The transverse-field Ising model on a 9-site fragment of the simple cubic lattice, at Γ = 1

With Pauli matrices on 9 sites, H = C − Γ Σ Xᵢ and C = Σ J ZᵢZⱼ over 10 bonds:
J = 1 on 1–2, 1–4, 2–5, 3–5, 4–5, 5–6, 5–7, 5–8, 6–9, 8–9
Bound the lowest energy E₀.

Bounds are rounded outwards (lower ones down, upper ones up), and the values g(b) are rounded down before they are summed. Errors come from the printed bounds.

C is least, −10, in 2 configurations, such as {2,3,4,6,7,8} down. So −10 − 9×1 = −19 ≤ E₀ ≤ −10. Give each site half of its bonds' energy, of size at most ½Σ|J|. Xᵢ anticommutes with that, so E₀ ≥ −2×√(1² + 0.5²) − 6×√(1² + 1²) − √(1² + 3²) ≥ −13.884.

No off-diagonal element is positive, so E₀ ≥ min Hψ/ψ over configurations, for any ψ > 0 (Barta). Take ψ = r^(C/2) with r = 0.7. If flipping site i raises C by 2bᵢ, then Hψ/ψ = Σ g(bᵢ) with g(b) = −b/2 − 0.7ᵇ, which is at least −3.118 at b = 6, −2.241 at 4, −1.49 at 2, −1.2 at 1, −1 at 0, −0.929 at −1, −1.041 at −2, −2.165 at −4, −5.5 at −6. The worst configuration at each value of C:
C | configurations | down spins of the worst | Hψ/ψ
−10 | 2 | {2,3,4,6,7,8} | g(6) + 6g(2) + 2g(1) ≥ −14.458
−8 | 4 | {2,3,4,6,8} | g(4) + 6g(2) + g(1) + g(−1) ≥ −13.31
−6 | 26 | {1,5} | g(6) + 3g(2) + 2g(1) + 2g(0) + g(−2) ≥ −13.029
−4 | 48 | {1,3,5} | g(4) + 3g(2) + g(1) + 2g(0) + g(−1) + g(−2) ≥ −11.881
−2 | 100 | {5} | g(6) + 2g(1) + 4g(0) + 2g(−2) ≥ −11.6
0 | 152 | {2…6,8} | 2g(2) + g(1) + 4g(0) + g(−1) + g(−4) ≥ −11.274
2 | 100 | {2…8} | 2g(2) + 4g(0) + 2g(−1) + g(−6) ≥ −14.338
4 | 48 | {1,3} | g(2) + g(1) + 2g(0) + g(−1) + 3g(−2) + g(−4) ≥ −10.907
6 | 26 | {1} | g(2) + 2g(0) + 2g(−1) + 3g(−2) + g(−6) ≥ −13.971
8 | 4 | {3} | g(1) + g(−1) + 6g(−2) + g(−4) ≥ −10.54
10 | 2 | {} | 2g(−1) + 6g(−2) + g(−6) ≥ −13.604
So Barta's bound is E₀ ≥ −14.458.

The eigenvector certifies −12.48667 ≤ E₀ ≤ −12.48666. It has mean X ≈ 0.55, and weight ≈ 0.45 on the 2 minima of C. Optimized Barta and Rayleigh bounds, with sizes counted after symmetry, and errors from that upper end relative to the 2.48666 that it gains below −10:
  log ψ ∝ C (1 parameter): −14.442 (79%) and −12.187 (12%)
  a weight per bond (3 parameters): −14.007 (61%) and −12.263 (9.0%)
  + ZᵢZⱼ at distance 2 (8 parameters): −12.872 (15%) and −12.415 (2.9%)
  + all ZᵢZⱼ (11 parameters): −12.787 (12%) and −12.438 (2.0%)
  + any function of each bᵢ (15 parameters): −12.589 (4.1%) and −12.470 (0.67%)
Minimizing ⟨H⟩ subject only to ⟨O†O⟩ ≥ 0 needs no enumeration. It gives −12.754 (11%; 37 moments) with O spanned by 1 and single Paulis, −12.754 (11%; 54 moments) with bond ZZ too and −12.526 (1.6%; 178 moments, 0.1 s) with all bond strings.

The two simple lower bounds at other fields, each retuned:
Γ | anticommutation ≥ | r | Barta ≥ | E₀ ≤
0.25 | −10.32 | 0.536 | −10.71 | −10.16
3 | −29.30 | 0.8542 | −29.43 | −27.87
10 | −90.77 | 0.9515 | −90.78 | −90.25